Casimir inequalities for a spin-½ Heisenberg strip with three sites, one triangle and two squares per cell

Each cell n ∈ ℤ has spins aₙ, bₙ and cₙ of length ½ (ħ = 1), and

H = Σₙ [3 aₙ·bₙ + 4 (aₙ·aₙ₊₁ + aₙ·bₙ₊₁ + bₙ·cₙ + bₙ·cₙ₊₁ + cₙ·aₙ₊₁)].

Bound the ground-state energy per cell, e, in exact rationals by adding angular momenta.

Bounds and percentage ranges are rounded outwards (lower ends down, upper ends up), but a fraction's decimal after ≈ is rounded to the nearest. The gap and percentages come from the printed bounds.

Averaged over n, let x = ⟨aₙ·bₙ⟩, y = ⟨aₙ·aₙ₊₁⟩, z = ⟨aₙ·bₙ₊₁⟩, u = ⟨bₙ·cₙ⟩, v = ⟨bₙ·cₙ₊₁⟩ and w = ⟨cₙ·aₙ₊₁⟩, so that e = 3x + 4y + 4z + 4u + 4v + 4w. A block here is two groups of spins, with one coupling inside each and one between them. The pairs in a group of total length A add up to [A(A + 1) − Σs(s + 1)]/2, and groups of lengths A ≥ B have a scalar product in [−B(A + 1), AB]. A block's lowest level is a linear inequality on the means, and a linear program combines these.

Single bonds give x ≥ −3/4, y ≥ −3/4, z ≥ −3/4, u ≥ −3/4, v ≥ −3/4 and w ≥ −3/4, so e ≥ −9/4 − 3 − 3 − 3 − 3 − 3 = −69/4 = −17.25.

Blocks of three spins:
- (a₁ + a₂ + b₂)² ≥ 3/4 (spin ½ or more) puts its three pairs' sum at or above (3/4 − 3×3/4)/2, so x + y + z ≥ −3/4 (the last optimum had −9/4).
- a₁·(a₂ + b₂) ≥ −½×(1 + 1), so y + z ≥ −1 (was −3/2).
- b₁·(c₁ + c₂) ≥ −½×(1 + 1), so u + v ≥ −1 (was −3/2).
- c₁·(b₁ + a₂) ≥ −½×(1 + 1), so u + w ≥ −1 (was −3/2).
- c₂·(b₁ + a₃) ≥ −½×(1 + 1), so v + w ≥ −1 (was −3/2).
Then e = 3(x + y + z) + (y + z) + 2(u + v) + 2(u + w) + 2(v + w) ≥ −9/4 − 1 − 2 − 2 − 2 = −37/4 = −9.25. An optimal point is x = 1/4, y = −1/2, z = −1/2, u = −1/2, v = −1/2, w = −1/2.

Blocks of four spins:
- a₂·(c₁ + a₃ + b₃) ≥ −½×(3/2 + 1), so y + z + w ≥ −5/4 (was −3/2).
- a₂·(a₁ + c₁ + a₃) ≥ −½×(3/2 + 1), so 2y + w ≥ −5/4 (was −3/2).
- b₂·(a₁ + c₂ + c₃) ≥ −½×(3/2 + 1), so z + u + v ≥ −5/4 (was −3/2).
- c₂·(b₁ + b₂ + a₃) ≥ −½×(3/2 + 1), so u + v + w ≥ −5/4 (was −3/2).
Then e = 3(x + y + z) + (1/3)(y + z + w) + (1/3)(2y + w) + (2/3)(z + u + v) + (10/3)(u + v + w) ≥ −9/4 − 5/12 − 5/12 − 5/6 − 25/6 = −97/12 ≈ −8.0833. An optimal point is x = 1/12, y = −5/12, z = −5/12, u = −7/12, v = −1/4, w = −5/12.

Blocks of five spins:
- a₂·(a₁ + c₁ + a₃ + b₃) ≥ −½×(2 + 1), so 2y + z + w ≥ −3/2 (was −5/3).
Then e = 3(x + y + z) + (1/2)(2y + z + w) + (1/2)(z + u + v) + (7/2)(u + v + w) ≥ −9/4 − 3/4 − 5/8 − 35/8 = −8. An optimal point is x = 0, y = −1/4, z = −1/2, u = −1/2, v = −1/4, w = −1/2. Such blocks of six gain nothing in x, y, z, u, v and w alone.

Bring in the uncoupled p = ⟨bₙ·aₙ₊₁⟩, q = ⟨bₙ·bₙ₊₁⟩ and r = ⟨bₙ·aₙ₊₂⟩, which must cancel in the end:
- With a₁ + a₂ + b₂ of length ½ or 3/2, −3 b₁·(a₁ + a₂ + b₂) + a₁·a₂ + a₁·b₂ + a₂·b₂ is at least −3/4 − 3/4 = −3/2 or −9/4 + 3/4 = −3/2, so −2x + y + z − 3p − 3q ≥ −3/2.
- With a₂ + b₂ + a₃ of length ½ or 3/2, −3 b₁·(a₂ + b₂ + a₃) + a₂·b₂ + a₂·a₃ + b₂·a₃ is at least −3/4 − 3/4 = −3/2 or −9/4 + 3/4 = −3/2, so x + y − 2p − 3q − 3r ≥ −3/2.
- With a₁ + b₂ of length 0 or 1, −2 b₁·(a₁ + b₂) + a₁·b₂ is at least 0 − 3/4 = −3/4 or −1 + 1/4 = −3/4, so −2x + z − 2q ≥ −3/4.
- With a₂ + a₃ of length 0 or 1, −2 b₁·(a₂ + a₃) + a₂·a₃ is at least 0 − 3/4 = −3/4 or −1 + 1/4 = −3/4, so y − 2p − 2r ≥ −3/4.
- a₂·(c₁ + b₃) ≥ −½×(1 + 1), so z + w ≥ −1.
- With b₁ + b₂ + a₃ of length ½ or 3/2, 3 c₂·(b₁ + b₂ + a₃) + b₁·b₂ + b₁·a₃ + b₂·a₃ is at least −9/4 − 3/4 = −3 or −15/4 + 3/4 = −3, so 3u + 3v + 3w + p + q + r ≥ −3.
Then e = (397/117)(x + y + z) + (8/117)(−2x + y + z − 3p − 3q) + (8/39)(x + y − 2p − 3q − 3r) + (3/13)(−2x + z − 2q) + (1/3)(y − 2p − 2r) + (2/13)(z + u + v) + (2/13)(z + w) + (50/39)(3u + 3v + 3w + p + q + r) ≥ −397/156 − 4/39 − 4/13 − 9/52 − 1/4 − 5/26 − 2/13 − 50/13 = −1181/156 ≈ −7.5705. An optimal point is x = −11/156, y = −7/52, z = −85/156, u = −23/52, v = −41/156, w = −71/156, p = 23/156, q = 9/52, r = 25/156.

All two-group blocks of up to six among nine consecutive spins (ordered a₁, b₁, c₁, a₂, …), with 24 unknowns, give e ≥ −7.2166 from 21 inequalities, a separate certificate that is not printed. The uncoupled p, q and r were picked with hindsight, by trying subsets of the means in this program's certificate.

From above, take products of blocks in which two groups at full length are coupled to their least total spin. The projection theorem gives the moments, and a bond between blocks has their product. Periods of 1, 2 and 3 cells were searched.
- Single spins, repeated every two cells: point a₁, b₁, b₂ up and c₁, a₂, c₂ down. Then x = (1/4 − 1/4)/2 = 0, y = −1/4, z = (1/4 − 1/4)/2 = 0, u = −1/4, v = −1/4 and w = (1/4 − 1/4)/2 = 0, so e ≤ −3.
- Pairs, repeated every two cells: couple a₁ with a₂ to a singlet, so that ⟨a₁·a₂⟩ = −3/4; likewise b₁ with c₁; likewise b₂ with c₂. Then x = 0, y = (−3/4 + 0)/2 = −3/8, z = 0, u = −3/4, v = 0 and w = 0, so e ≤ −9/2 = −4.5.
- Up to four spins, repeated every two cells: couple a₁ + c₁ (spin 1) with b₁ + a₂ (spin 1) to a singlet, so that, for example, ⟨a₁·b₁⟩ = −1/2; couple b₂ with c₂ to a singlet, so that ⟨b₂·c₂⟩ = −3/4. Then x = (−1/2 + 0)/2 = −1/4, y = (−1/2 + 0)/2 = −1/4, z = 0, u = (−1/2 − 3/4)/2 = −5/8, v = 0 and w = (−1/2 + 0)/2 = −1/4, so e ≤ −21/4 = −5.25.

Numerically, locally translation-invariant density matrices on 11 spins certify e ≥ −6.399 (1 s for the best cluster tried), and a matrix-product state of bond dimension 32 certifies e ≤ −6.174 (2 s). The gap between the rational bounds −7.2166 (from all two-group blocks) and −21/4 is 1.967, about 32% of |e| ≈ 6.174. By the numerical bounds, the rational lower bound's own error is 41 to 54% of that gap.

The matrix-product state has x = −0.1412, y = −0.1343, z = −0.2790, u = −0.3703, v = −0.2874, w = −0.3667, p = 0.1132, q = 0.0898 and r = 0.0875 (uncertified). Its excess over −1181/156 is the sum of each inequality's slack times its multiplier:

inequality | slack | multiplier | product
x + y + z ≥ −3/4 | 0.1955 | 397/117 | 0.6634
−2x + y + z − 3p − 3q ≥ −3/2 | 0.7601 | 8/117 | 0.0520
x + y − 2p − 3q − 3r ≥ −3/2 | 0.4662 | 8/39 | 0.0956
−2x + z − 2q ≥ −3/4 | 0.5738 | 3/13 | 0.1324
y − 2p − 2r ≥ −3/4 | 0.2143 | 1/3 | 0.0714
z + u + v ≥ −5/4 | 0.3133 | 2/13 | 0.0482
z + w ≥ −1 | 0.3543 | 2/13 | 0.0545
3u + 3v + 3w + p + q + r ≥ −3 | 0.2173 | 50/39 | 0.2786

These products, from the rounded means, add up to 1.3961.

With coupling J on the y, z, u, v and w bonds, e = 3x + Jy + Jz + Ju + Jv + Jw. Keep to coupled pairs. Other blocks then matter too:
- b₁·(a₁ + c₁) ≥ −½×(1 + 1), so x + u ≥ −1.
- a₂·(c₁ + b₂) ≥ −½×(1 + 1), so x + w ≥ −1.
- b₁·(a₁ + c₂) ≥ −½×(1 + 1), so x + v ≥ −1.
- b₁·(a₁ + c₁ + c₂) ≥ −½×(3/2 + 1), so x + u + v ≥ −5/4.

J | optimal x, y, z, u, v, w | e ≥
0 to 1 | −3/4, 1/4, −1/4, −1/4, −1/4, −1/4 | −9/4 − (3/4)J
1 to 3 | −1/2, 0, −1/4, −1/2, −1/4, −1/2 | −3/2 − (3/2)J
3 to 12 | 0, −1/4, −1/2, −1/2, −1/4, −1/2 | −2J